Is there a gap in a qubit chain with the moves 001 ↔ 100 and 101 ↔ 110?

Each site of an infinite chain has the states |0⟩, |1⟩, and H = Σhᵢ, where hᵢ acts on 3 consecutive sites as P₁ + P₂ + 2P₃, with orthogonal projectors on
P₁: 2|001⟩ − 3|100⟩
P₂: |101⟩ − |110⟩
P₃: |111⟩
Bound Δ, the infimum of the positive spectrum over all finite defects and domain walls between zero-energy states.

All bounds are rounded outwards (lower ones down, upper ones up). The percentage width comes from the printed bounds, as does the percentage after “at least”, which is rounded down.

The moves conserve the count N(1). Up to period 3, the repeating pattern on which no term acts is 0.

Upper bounds. H maps a finite defect in such patterns only to other shapes and positions of it, and any positive level among these is at least Δ (z is the Bloch phase per step, tried at ±1). A search of hundreds of defects for low levels gave this example:
- …000 1 000… only hops, in steps of 2. On it 13H = 13 − 6z − 6z⁻¹. At z = 1 this is 1/13.

On 4 sites, h₁+h₂ splits the strings on which it acts into connected classes:
0001 0100 (and 2 more with this spectrum): [[4,−6], [−6,9]]/13, eigenvalues 0, 1
0011 1001 1010 1100: [[8,−12,0,0], [−12,26,0,−12], [0,0,13,−13], [0,−12,−13,31]]/26, characteristic polynomial x(x − 1)(338x² − 676x + 149), eigenvalues 0, (26 − 3√42)/26, 1, (26 + 3√42)/26
0111: 2
1011 1101 1110: [[1,−1,0], [−1,2,−1], [0,−1,5]]/2, characteristic polynomial 4x³ − 16x² + 15x − 2, eigenvalues 0.159, 1.18, 2.66
1111: 4

On 5 sites, h₁+h₂+h₃ has these classes:
00001 00100 10000: [[4,−6,0], [−6,13,−6], [0,−6,9]]/13, eigenvalues 0, 7/13, 19/13
00010 01000: [[4,−6], [−6,9]]/13, eigenvalues 0, 1
00011 01001 01010 01100: [[8,−12,0,0], [−12,26,0,−12], [0,0,13,−13], [0,−12,−13,31]]/26, characteristic polynomial x(x − 1)(338x² − 676x + 149), eigenvalues 0, (26 − 3√42)/26, 1, (26 + 3√42)/26
00101 00110 10001 10010 10100 11000: [[21,−13,−12,0,0,0], [−13,21,0,−12,0,0], [−12,0,26,0,−12,0], [0,−12,0,26,0,−12], [0,0,−12,0,31,−13], [0,0,0,−12,−13,31]]/26, eigenvalues 0, 7/13 (×2), 19/13 (×2), 2
00111 10011 10101 10110 11001 11010 11100: [[60,−12,0,0,0,0,0], [−12,26,0,0,−12,0,0], [0,0,26,−13,−13,0,0], [0,0,−13,26,0,−13,0], [0,−12,−13,0,39,0,−12], [0,0,0,−13,0,26,−13], [0,0,0,0,−12,−13,83]]/26, eigenvalues 0.172, 0.593, 0.921, 1.44, …
01011 01101 01110: [[1,−1,0], [−1,2,−1], [0,−1,5]]/2, characteristic polynomial 4x³ − 16x² + 15x − 2, eigenvalues 0.159, 1.18, 2.66
01111: 4
10111 11011 11101 11110: [[5,−1,0,0], [−1,2,−1,0], [0,−1,6,−1], [0,0,−1,9]]/2, characteristic polynomial (x − 3)(2x³ − 16x² + 35x − 18), eigenvalues 0.744, 2.60, 3, 4.66
11111: 6

Lower bounds. Let εₘ be the least nonzero level of m consecutive terms with open ends. Terms more than 2 apart commute, so their products are ≥ 0, and ‖h‖ ≤ 2. Squaring the block and adding its translates, as Knabe did, then gives Δ ≥ (mεₘ − 2² × 2)/(m − 2), which no length below makes positive. More flexibly, a semidefinite program makes Σᵢⱼhᵢhⱼ/(m − |i − j|) − γΣhᵢ/m + Y⊗1 − 1⊗Y ≥ 0 on the block, where Y acts on the excited states of m − 1 terms, within each class of strings that they connect. Over all translates Y cancels and only distant products are missing, so H² ≥ γH and Δ ≥ γ.
m | largest matrix | εₘ ≥ | in the class of | unknowns in Y | γ | seconds
3 | 7 | 0.1593 | 01011 | 17 | fails (≈ −0.43) | 0.04
4 | 13 | 0.1061 | 001011 | 71 | fails (≈ −0.037) | 0.05
5 | 24 | 0.1061 | 0001011 | 269 | 0.0726 | 0.2
6 | 46 | 0.0814 | 00001011 | 995 | 0.0769230 | 0.6
7 | 86 | 0.0814 | 000001011 | – | not run | 0.04
8 | 166 | 0.0697 | 0000001011 | – | not run | 0.09
9 | 314 | 0.0697 | 00000001011 | – | not run | 0.3

What mattered at m = 6. Each version of that inequality is limited by a worst block state (uncertified), whose products at distance 0, 1, … add up to about the best γ, in units of its energy. With Y = 0 it has ≈0, 15, 4, 52, 17, 12% of its energy on successive terms, whereas Y forces equal shares.
version | % of its energy in the leading parts of h | products by distance | γ
Y = 0 | P₁: 53, P₃: 25, P₂: 22 | 1.249, −0.487, −1.089, 0.040, 0.035, ≈0 | none
no products beyond distance 2 | P₁: 67, P₂: 17, P₃: 16 | 1.1643, −0.4320, −0.7319 | 0.000391
full | P₁: 100 | 1.0000, ≈0, −0.9231, ≈0, ≈0, ≈0 | 0.0769230

So 0.0769230 ≤ Δ ≤ 1/13, a width of under 0.001% of the upper bound. The level ε₉ ≤ 0.0698, with ≈0, 2, <1, 9, 2, 25, 8, 27, 27% of its energy on successive terms, lies at least 9.2% below Δ: the ends put it inside the bulk gap.